The saturation field of the spin-½ Heisenberg checkerboard ladder

Each cell n ∈ ℤ has spins aₙ, bₙ, cₙ and dₙ of length ½ (ħ = 1), and

H = H₀ − h Sᶻ_total, with H₀ = Σₙ [−aₙ·cₙ − bₙ·dₙ − cₙ·aₙ₊₁ − dₙ·bₙ₊₁ − aₙ·bₙ − cₙ·dₙ + 1.5 (aₙ·dₙ + bₙ·cₙ)].

Bracket h_sat, the least h at which the polarized state is a ground state.

Bounds and percentage ranges are rounded outwards (lower ends down, upper ends up). Excesses come from the printed numbers.

The polarized state has ⟨H₀⟩ = −6 × 1/4 + 2 × 1.5 × 1/4 = −0.75 per cell. A magnon (one spin lowered by a step) of momentum k costs an eigenvalue of h + T, where the Hermitian matrix T has

T_aa = 0.75, T_bb = 0.75, T_cc = 0.75, T_dd = 0.75, T_ab = −0.5, T_ac = −0.5 (1 + e^(−ik)), T_ad = 0.75, T_bc = 0.75, T_bd = −0.5 (1 + e^(−ik)), T_cd = −0.5.

With u = cos k, det(h + T) = (h² + 0.5h + 0.25u − 0.25)(h² + 2.5h − 1.25u − 0.25). This is h(h + 3)(h + 0.5)(h − 0.5) at k = 0 and (h + 2)(h + 1)(h + 0.5)(h − 0.5) at k = π. Over all k, the largest root in h occurs at k = 0. Below it a magnon lowers the energy, so h_sat ≥ h₁ = 0.5, where det(h + T) = −0.3125(u − 1)(u + 1).

For each spin let ν = ½ − Sᶻ and β = S⁺. Then, summing the quadratic form over sites, H = const + β†(h + T)β + V, with

V = Σₙ [−ν(aₙ)ν(cₙ) − ν(bₙ)ν(dₙ) − ν(cₙ)ν(aₙ₊₁) − ν(dₙ)ν(bₙ₊₁) − ν(aₙ)ν(bₙ) − ν(cₙ)ν(dₙ) + 1.5 [ν(aₙ)ν(dₙ) + ν(bₙ)ν(cₙ)]].

Magnons attract through ν(aₙ)ν(cₙ), ν(bₙ)ν(dₙ), ν(cₙ)ν(aₙ₊₁), ν(dₙ)ν(bₙ₊₁), ν(aₙ)ν(bₙ) and ν(cₙ)ν(dₙ), so h₁ might not suffice.

N magnons that change H₀ by E prove h_sat ≥ −E/N. On Bloch sums of the magnon pairs a₁b₁, a₁c₁, b₁d₁ and c₁d₁ with momentum 0, H₀ changes by [[0.5, 0.75, 0.75, 0], [0.75, 0.5, 0, 0.75], [0.75, 0, 0.5, 0.75], [0, 0.75, 0.75, 0.5]], with lowest level at most −0.9999, so h_sat ≥ 0.4999, not yet above h₁. Each row below limits the span from the first magnon to the last, in sites ordered a₁, b₁, c₁, d₁, a₂, …, which cramps the larger N.

N | greatest span | states | momentum | mean span | h_sat ≥ | above h₁?
2 | 48 | 192 | 0 | 2.0 | 0.7398 | yes
3 | 24 | 1104 | π | 6.2 | 0.6820 | yes
4 | 16 | 2240 | 0 | 6.0 | 0.7637 | yes
5 | 12 | 1980 | π | 8.5 | 0.6994 | yes
6 | 12 | 3168 | 0 | 9.1 | 0.7527 | yes

The four magnons favour c₁d₁a₂b₂ (13%), a₁c₁a₂b₂ (5.9%) and c₁d₁b₂d₂ (5.9%), with the rest spread over other configurations. A matrix-product state of bond dimension 16 has ⟨H₀⟩ ≤ −2.35709 and ⟨Sᶻ⟩ ≥ 0.00001 per cell, which gives h_sat ≥ (−0.75 + 2.35709)/(2 − 0.00001) ≥ 0.8035.

From above, H is the sum of the translates of

K = −a₁·c₁ − b₁·d₁ − c₁·a₂ − d₁·b₂ − (1/2) (a₁·b₁ + a₂·b₂) − c₁·d₁ + (3/2) (a₁·d₁ + b₁·c₁) − h[(1/2) (aᶻ₁ + aᶻ₂ + bᶻ₁ + bᶻ₂) + cᶻ₁ + dᶻ₁],

whose polarized state lies below all its states with 1, 2, 3 and 4 magnons beyond h ≈ 1.000, 1.3835, 0.927 and 0.699 respectively (no larger number needs more than the highest of these), so h_sat ≤ 1.384. Longer runs of sites, and added terms that cancel between translates, give these upper bounds:

best cluster tried of each length | equal shares | best terms added | excess over 0.8035 | time
a₁…b₂ | 1.384 | 0.869 | 8.2% | 0.1 s
a₁…c₂ | 1.208 | 0.850 | 5.8% | 0.1 s
a₁…d₂ | 0.841 | 0.841 | 4.7% | 0.2 s
a₁…a₃ | 0.935 | 0.821 | 2.2% | 0.8 s
a₁…b₃ | 1.150 | 0.8094 | 0.73% | 4 s

So 0.8035 ≤ h_sat ≤ 0.8094, which exceeds h₁ by 60.7 to 61.9%. The lower bound comes from the matrix-product state, and the upper from the row a₁…b₃, by separate certificates that are not printed.

With coupling g on aₙ·dₙ + bₙ·cₙ, and 2, 3 and 4 magnons kept within spans of only 32, 16 and 10 sites, which can understate or hide their binding:

g | h₁ | reached at | from 2 to 4 magnons | best upper bound on a₁…b₃
2.25 | 1.25 | k = 0 | 1.4806 (N = 2) | 1.5407
3 | 2 | k = 0 | 2.2257 (N = 2) | 2.2809
4.5 | 3.5 | k = 0 | 3.7204 (N = 2) | 3.7709